Weighted clusters for the spin-1/2 XXZ model in a field on a bond-depleted triangular lattice, J = (1, 1, 1), Δ = 0.5, h = 0.8

Spins 1/2 sit on an infinite triangular lattice with 2/7 of its bonds removed. Its 2D cell has seven sites (A, B1 to B6), and B3(−1,1) is B3 shifted by (−1,1) cells. Each cell's 15 bonds form three symmetry classes:
class 1, J₁ = 1: B1–B5, B1–B6, B2–B3, B2–B4, B3–B4, B5–B6 (making triangles)
class 2, J₂ = 1: A–B1, A–B2, A–B3(−1,1), A–B4(−1,0), A–B5(0,1), A–B6(−1,1) (making six-arm stars)
class 3, J₃ = 1: B1–B3(−1,0), B2–B6, B4–B5(0,1) (making dimers)
H = Σ J (SˣᵢSˣⱼ + SʸᵢSʸⱼ + Δ SᶻᵢSᶻⱼ) − h Σ Sᶻᵢ counts each bond once, with Δ = 0.5, h = 0.8 and ħ = 1. Bound the ground-state energy per site, e.

Bounds are rounded outwards (lower ones down, upper ones up), and the levels in the term-by-term sum down. Unless stated otherwise, gaps and percentages come from the printed numbers.

Let t₁, t₂, t₃ be the means of ⟨SˣSˣ + SʸSʸ⟩ over each class, z₁, z₂, z₃ those of ⟨SᶻSᶻ⟩ over each class and m(A), m(B) those of ⟨Sᶻ⟩ over each letter's sites. Then e = (6/7)t₁ + (6/7)t₂ + (3/7)t₃ + (3/7)z₁ + (3/7)z₂ + (3/14)z₃ − (4/35)m(A) − (24/35)m(B). Let each bond take the field (2/15)|J| from an A site and 0.2 |J| from a B site. One bond splits by its total Sᶻ, with levels −0.625, 0.375, −0.075, 0.325 in classes 1 and 3; −0.125 ± √(0.5² + (1/30)²), −1/24, 7/24 in class 2. Term by term, e ≥ −(9/7) × 0.625 − (6/7) × 0.6262 > −1.3404.

Any state bounds e from above. These repeat a unit along the given cell vectors, perhaps with commuting or disjoint gates on top, so that interval arithmetic can evaluate them on the infinite lattice.
optimized unit | repeated by | e ≤
21 unentangled spins | (1,1) (1,−2) | −0.4723
21 spins with 45 commuting gates exp(−iθSᶻSᶻ), one a bond, in local axes | (1,1) (1,−2) | −0.5346
one 16-site, one 3-site and one 2-site cluster | (1,1) (1,−2) | −0.5205
one 16-site, one 3-site and one 2-site cluster joined by three 4-site and one 3-site gate | (1,1) (1,−2) | −0.5429

For Anderson's cluster bound, spread one cell's total couplings, 6 for t₁, 6 for t₂, 3 for t₃, 3 for z₁, 3 for z₂, 1.5 for z₃, −0.8 for m(A) and −4.8 for m(B), over the matching terms in a cluster, to make an operator W. Averaged over its symmetry copies, ⟨W⟩ = 7e in the ground state, so e ≥ λ/7 for its lowest eigenvalue λ. The weights can be tuned, and other terms added with weights that cancel over equivalent places, since neither changes that average. These are six of 50 clusters tried with tuned weights, each the best trade-off of bound and simplicity in its size range, except V, picked as a weaker contrast:
I, B1 with its four neighbours and one further site: B1, B5, B6, A, B3(−1,0), B2
II, B1 with its four neighbours and three further sites: B1, B5, B6, A, B3(−1,0), B2, B4(−1,0), B5(0,1)
III, B1 with its four neighbours and five further sites: B1, B5, B6, A, B3(−1,0), B2, B4(−1,0), A(0,−1), B2(−1,0), B6(−1,1)
IV, a class-3 bond with its six neighbours and four further sites: B1, B3(−1,0), B5, B4(−1,0), A, A(0,−1), B6, B2(−1,0), B2, B6(−1,0), B2(0,−1), B6(−1,1)
V, a class-1 triangle with its six neighbours and three further sites: B1, B5, B6, B2, B3(−1,0), B4(0,−1), A, A(0,−1), A(1,−1), B3, B2(0,−1), B4(−1,0)
VI, a class-3 bond with its six neighbours and six further sites: B1, B3(−1,0), B5, B4(−1,0), A, A(0,−1), B6, B2(−1,0), B2, B6(−1,0), B2(0,−1), B6(−1,1), B4(0,−1), B5(−1,1)

The table has certified lower bounds on e, with the number of free weights in brackets. The gap is from a row's best bound to the best trial state's energy, relative to that energy's magnitude, 0.5429.
cluster | sites | bonds by class | equal weights | tuned weights | added pair terms | added three-site terms | gap | seconds
I | 6 | 3+2+2 | −0.7444 | −0.6625 (12) | −0.6500 (18) | −0.6397 (36) | 18% | 0.4
II | 8 | 4+4+2 | −0.7209 | −0.6235 (20) | −0.6158 (34) | −0.6043 (93) | 11% | 2
III | 10 | 6+6+2 | −0.6822 | −0.6071 (30) | −0.5996 (60) | not run | 10% | 3
IV | 12 | 6+8+3 | −0.6576 | −0.6008 (16) | −0.5934 (32) | −0.5885 (111) | 8.4% | 26
V | 12 | 6+9+3 | −0.6773 | −0.6050 (8) | −0.6021 (14) | −0.5968 (54) | 9.9% | 15
VI | 14 | 8+8+5 | −0.6571 | −0.5910 (21) | −0.5875 (51) | not run | 8.2% | 33
On VI, tuned weights close 58% of the gap from −0.6571 and added pair terms 3.1%.

Number the sites of V from 1 to 12. Each row's terms share its weight evenly.
for | terms | equal weight | mean in a ground state of that W | tuned weight
t₁ | 1–2, 1–3, 2–3 | 3 | −0.126 | 6.32
t₁ | 4–10, 5–12, 6–11 | 3 | −0.305 | −0.32
t₂ | 1–7, 2–8, 3–9 | 2 | −0.274 | 2.85
t₂ | 4–7, 5–8, 6–9 | 2 | −0.192 | 2.15
t₂ | 7–12, 8–11, 9–10 | 2 | −0.284 | 1
t₃ | 1–5, 2–6, 3–4 | 3 | −0.296 | 3
z₁ | 1–2, 1–3, 2–3 | 1.5 | −0.035 | 2.15
z₁ | 4–10, 5–12, 6–11 | 1.5 | −0.092 | 0.85
z₂ | 1–7, 2–8, 3–9 | 1 | −0.076 | 2.17
z₂ | 4–7, 5–8, 6–9 | 1 | −0.057 | 0.23
z₂ | 7–12, 8–11, 9–10 | 1 | −0.084 | 0.6
z₃ | 1–5, 2–6, 3–4 | 1.5 | −0.090 | 1.5
m(A) | 7, 8, 9 | −0.8 | 0.021 | −0.8
m(B) | 1, 2, 3 | −1.6 | 0.092 | −3.13
m(B) | 4, 5, 6 | −1.6 | 0.055 | −1.32
m(B) | 10, 11, 12 | −1.6 | 0.164 | −0.35
Equal weights let t₁ be −0.305 on 4–10 but −0.126 on the equivalent 1–2. Tuning gives these two terms the weights −0.11 and 2.1, and both means become −0.135 in a mixture of the tuned W's lowest states. For total Sᶻ = −1, 0, 1, 2, 3, W's lowest levels are −3.8925, −4.1811, −4.2346, −4.2238, −4.0840, and no other sector goes below the least of them. With these rounded weights, interval Cholesky factorization proves W ≥ −4.2346, so e ≥ −0.6050.

That optimum still tells apart operators that the lattice makes equivalent. Added terms equalize the sets (a), (b) and (c) in turn, each the best of up to four tried, using three of the six further free weights.
set | added terms | mean just before its turn | weight
(a) | SˣSˣ + SʸSʸ on 1–8, 2–9, 3–7 | 0.136 | −0.8
(a) | SˣSˣ + SʸSʸ on 4–9, 5–7, 6–8 | 0.158 | 0.8
(b) | SˣSˣ + SʸSʸ on 1–9, 2–7, 3–8 | 0.034 | −0.4
(b) | SˣSˣ + SʸSʸ on 7–10, 8–12, 9–11 | 0.059 | 0.4
(c) | Sᶻ₂Sᶻ₇, Sᶻ₃Sᶻ₈, Sᶻ₁Sᶻ₉ | 0.006 | −0.3
(c) | Sᶻ₇Sᶻ₁₀, Sᶻ₈Sᶻ₁₂, Sᶻ₉Sᶻ₁₁ | 0.023 | 0.3
The 16 earlier weights are now 5.9, 0.1, 3.3, 1.9, 0.8, 3, 2.4, 0.6, 1.6, 0.5, 0.9, 1.5, −0.8, −3.2, −1.3, −0.3. With this rounding, W ≥ −4.2207, so e ≥ −0.6030, a gain of 0.002. With unrounded weights, the three steps bring 46%, 35% and 19% of the gain. The table's −0.6021 comes from a separate certificate, with all 14 free weights tuned to seven decimals.

The best lower bound is the table's entry for VI with added pair terms, whose certificate isn't printed. So −0.5875 ≤ e ≤ −0.5429, which is 0.0706 to 0.1152 below the unentangled state's −0.4723. Diagonalizing 14 sites with periods (1,0) (1,−2) gives an uncertified −0.5241, which the upper bound rules out for the infinite lattice.
uncertified mean | optimum of cluster VI | best trial state | difference × coefficient in e
t₁ | −0.1312 | −0.1203 | 0.0093
t₂ | −0.2458 | −0.2259 | 0.0171
t₃ | −0.2659 | −0.2600 | 0.0025
z₁ | −0.0339 | −0.0163 | 0.0075
z₂ | −0.0756 | −0.0405 | 0.0150
z₃ | −0.0726 | −0.0490 | 0.0051
m(A) | 0.0160 | 0.0318 | −0.0018
m(B) | 0.1254 | 0.1404 | −0.0103
The last column adds up to 0.0444, which differs from cluster VI's gap of 0.0446 owing to rounding.

Retuning cluster IV, without added terms, at other values of h gives these bounds, beside some of its uncertified means:
h | e ≥ | m(A) | m(B)
0.2 | −0.5617 | 0.01 | 0.03
0.4 | −0.5700 | 0.02 | 0.06
0.6 | −0.5834 | 0.02 | 0.09
1 | −0.6242 | 0.02 | 0.16
1.2 | −0.6563 | 0.02 | 0.20
1.6 | −0.7445 | 0.02 | 0.30
Used as a trial state at another h, the original ground state has energy e + (−(1/7)m(A) − (6/7)m(B))(h − 0.8), which can't be below that row's bound. Since e ≤ −0.5429, h = 1.6 gives (1/7)m(A) + (6/7)m(B) ≤ (−0.7445 + 0.5429)/(−0.8) ≤ 0.252 and h = 0.2 gives (1/7)m(A) + (6/7)m(B) ≥ (−0.5617 + 0.5429)/0.6 ≥ −0.032.